Weighted clusters for the spin-1/2 Heisenberg model on the Cairo pentagonal lattice, J = (1, 0.4)

Spins 1/2 sit on the infinite Cairo pentagonal lattice (the dual of the tiling 3².4.3.4). Its 2D cell has six sites (A1, A2, B1 to B4), and B2(0,−1) is B2 shifted by (0,−1) cells. Each cell's ten bonds form two symmetry classes:
class 1, J₁ = 1: A1–B1, A1–B2(0,−1), A1–B3, A1–B4, A2–B1(1,0), A2–B2, A2–B3, A2–B4(1,1) (making a connected net)
class 2, J₂ = 0.4: B1–B2, B3–B4(1,0) (making dimers)
H = Σ J Sᵢ·Sⱼ counts each bond once, with ħ = 1. Bound the ground-state energy per site, e.

Bounds are rounded outwards (lower ones down, upper ones up). Unless stated otherwise, gaps and percentages come from the printed numbers.

Let c₁, c₂ be the means of ⟨S·S⟩ over each class. Then e = (4/3)c₁ + (2/15)c₂. Adding angular momenta shows 2c₁ + c₂ ≥ −5/4 on a three-arm star (B1, A1, B2, A2(−1,0)) and 4c₁ ≥ −3/2 on a four-arm star (A1, B1, B3, B4, B2(0,−1)). Multiplying by 2/15 and 4/15 and summing gives e ≥ −0.5667.

Any state bounds e from above. These repeat a unit along the given cell vectors, perhaps with commuting or disjoint gates on top, so that interval arithmetic can evaluate them on the infinite lattice.
optimized unit | repeated by | e ≤
six unentangled spins | (1,0) (0,1) | −0.3 + 10⁻⁶
six spins with 10 commuting gates exp(−iθSᶻSᶻ), one a bond, in local axes | (1,0) (0,1) | −0.4370
two 12-site clusters | (2,−2) (1,1) | −0.4191
one 12-site cluster joined by three 4-site gates | (1,1) (1,−1) | −0.4500

For Anderson's cluster bound, spread one cell's total couplings, 8 for c₁ and 0.8 for c₂, over the matching terms in a cluster, to make an operator W. Averaged over its symmetry copies, ⟨W⟩ = 6e in the ground state, so e ≥ λ/6 for its lowest eigenvalue λ. The weights can be tuned, and other terms added with weights that cancel over equivalent places, since neither changes that average. These are six of 49 clusters tried with tuned weights, each the best trade-off of bound and simplicity in its size range, except V, picked as a weaker contrast:
I, B1 with two of its three neighbours and two further sites: B1, A1, A2(−1,0), B4, B3(−1,0)
II, a class-1 bond with its five neighbours and one further site: A1, B1, B2, B3, B4, A2(−1,0), B2(0,−1), A2
III, a class-1 bond with its five neighbours and four further sites: A1, B1, B2, B3, B4, A2(−1,0), B2(0,−1), B3(−1,0), A2, B4(0,1), A1(0,1)
IV, B1 with its three neighbours and eight further sites: B1, B2, A1, A2(−1,0), B3, B4(0,1), A2, A1(0,1), B4, B3(−1,0), B2(−1,0), B2(0,−1)
V, A1 with its four neighbours and eight further sites: A1, B1, B3, B4, B2(0,−1), B2, B1(0,−1), B3(−1,0), B4(1,0), A2, A2(−1,0), A2(0,−1), A2(−1,−1)
VI, a class-2 bond with its four neighbours and ten further sites: B1, B2, A1, A2, A1(0,1), A2(−1,0), B3, B4(0,1), B4, B3(−1,0), B3(0,1), B4(1,1), B1(1,0), B1(0,1), B2(−1,0), B2(0,−1)

The table has certified lower bounds on e, with the number of free weights in brackets. The gap is from a row's best bound to the best trial state's energy, relative to that energy's magnitude, 0.4500.
cluster | sites | bonds by class | equal weights | tuned weights | added pair terms | added four-site terms | gap | seconds
I | 5 | 4+1 | −0.6276 | −0.5956 (1) | none free | none free | 32% | <0.1
II | 8 | 7+1 | −0.5815 | −0.5181 (6) | −0.4793 (17) | −0.4728 (64) | 5.1% | 0.4
III | 11 | 11+2 | −0.5356 | −0.4968 (11) | −0.4696 (40) | not run | 4.4% | 1
IV | 12 | 12+2 | −0.5278 | −0.4859 (6) | −0.4617 (20) | not run | 2.6% | 0.7
V | 13 | 12+4 | −0.5689 | −0.4966 (2) | −0.4655 (6) | not run | 3.4% | 2
VI | 16 | 16+3 | −0.5031 | −0.4724 (4) | −0.4568 (17) | not run | 1.5% | 23
On VI, tuned weights close 58% of the gap from −0.5031 and added pair terms 29%. The 12 sites of IV beat the 13 of V by 0.0038.

Number the sites of VI from 1 to 16. Each row's terms share its weight evenly.
for | terms | equal weight | mean in a ground state of that W | tuned weight
c₁ | 1–3, 1–6, 2–4, 2–5 | 2 | −0.163 | 2.98
c₁ | 3–7, 4–7, 5–8, 6–8 | 2 | −0.320 | 2.13
c₁ | 3–9, 4–12, 5–11, 6–10 | 2 | −0.321 | 1.63
c₁ | 3–16, 4–13, 5–14, 6–15 | 2 | −0.487 | 1.26
c₂ | 1–2 | 4/15 | −0.604 | 0.52
c₂ | 9–10, 11–12 | 8/15 | −0.513 | 0.28
Equal weights let c₁ be −0.487 on 3–16 but −0.163 on the equivalent 1–3. Tuning gives these two terms the weights 0.32 and 0.75, and both means become −0.333 in a mixture of the tuned W's lowest states. For total Sᶻ = 2, 3, 4, 5, 6, W's lowest levels are −2.8350, −2.8350, −2.8350, −1.9825, −0.9070, and no other sector goes below the least of them. With these rounded weights, interval Cholesky factorization proves W ≥ −2.8350, so e ≥ −0.4725. The table's −0.4724 comes from a separate certificate, with the weights tuned to seven decimals.

That optimum still tells apart operators that the lattice makes equivalent. Added terms equalize the sets (a), (b) and (c) in turn, each the best of up to four tried, using five of the 13 further free weights.
set | added terms | mean just before its turn | weight
(a) | S·S on 1–7, 1–8, 2–7, 2–8 | 0.087 | −1.09
(a) | S·S on 1–9, 1–10, 2–11, 2–12 | 0.107 | −0.12
(a) | S·S on 7–13, 7–16, 8–14, 8–15 | 0.209 | 0.72
(a) | S·S on 9–16, 10–15, 11–14, 12–13 | 0.224 | 0.49
(b) | S·S on 3–8, 4–8, 5–7, 6–7 | −0.082 | −0.19
(b) | S·S on 3–13, 4–16, 5–15, 6–14 | 0.006 | 0.19
(c) | S·S on 1–11, 1–12, 2–9, 2–10 | 0.032 | −0.08
(c) | S·S on 9–15, 10–16, 11–13, 12–14 | 0.104 | 0.08
The six earlier weights are now 2.52, 2.04, 1.71, 1.73, 0.59, 0.21. With this rounding, W ≥ −2.7494, so e ≥ −0.4583, a gain of 0.0142. With unrounded weights, the three steps bring 82.8%, 13.6% and 3.6% of the gain. The table's −0.4568 comes from a separate certificate, with all 17 free weights tuned to seven decimals.

The best lower bound is the table's entry for VI with added pair terms, whose certificate isn't printed. So −0.4568 ≤ e ≤ −0.4500, which is 0.1500 to 0.1568 below the unentangled state's −0.3. Diagonalizing 18 sites with periods (1,1) (1,−2) gives an uncertified −0.4574, which the lower bound rules out for the infinite lattice.
uncertified mean | optimum of cluster VI | best trial state | difference × coefficient in e
c₁ | −0.3389 | −0.3544 | −0.0207
c₂ | −0.0370 | 0.1691 | 0.0275
The last column adds up to 0.0068, which is cluster VI's gap.

Retuning cluster IV, without added terms, at other values of J₂ gives these bounds, beside its uncertified means:
J₂ | e ≥ | c₁ | c₂
−0.2 | −0.5050 | −0.37 | 0.21
0 | −0.4913 | −0.37 | 0.20
0.2 | −0.4796 | −0.36 | 0.05
0.6 | −0.5036 | −0.33 | −0.32
0.8 | −0.5273 | −0.32 | −0.39
1.2 | −0.5857 | −0.30 | −0.47
Used as a trial state at another J₂, the original ground state has energy e + ((1/3)c₂)(J₂ − 0.4), which can't be below that row's bound. Since e ≤ −0.4500, J₂ = 1.2 gives c₂ ≥ (−0.5857 + 0.4500)/(4/15) ≥ −0.509.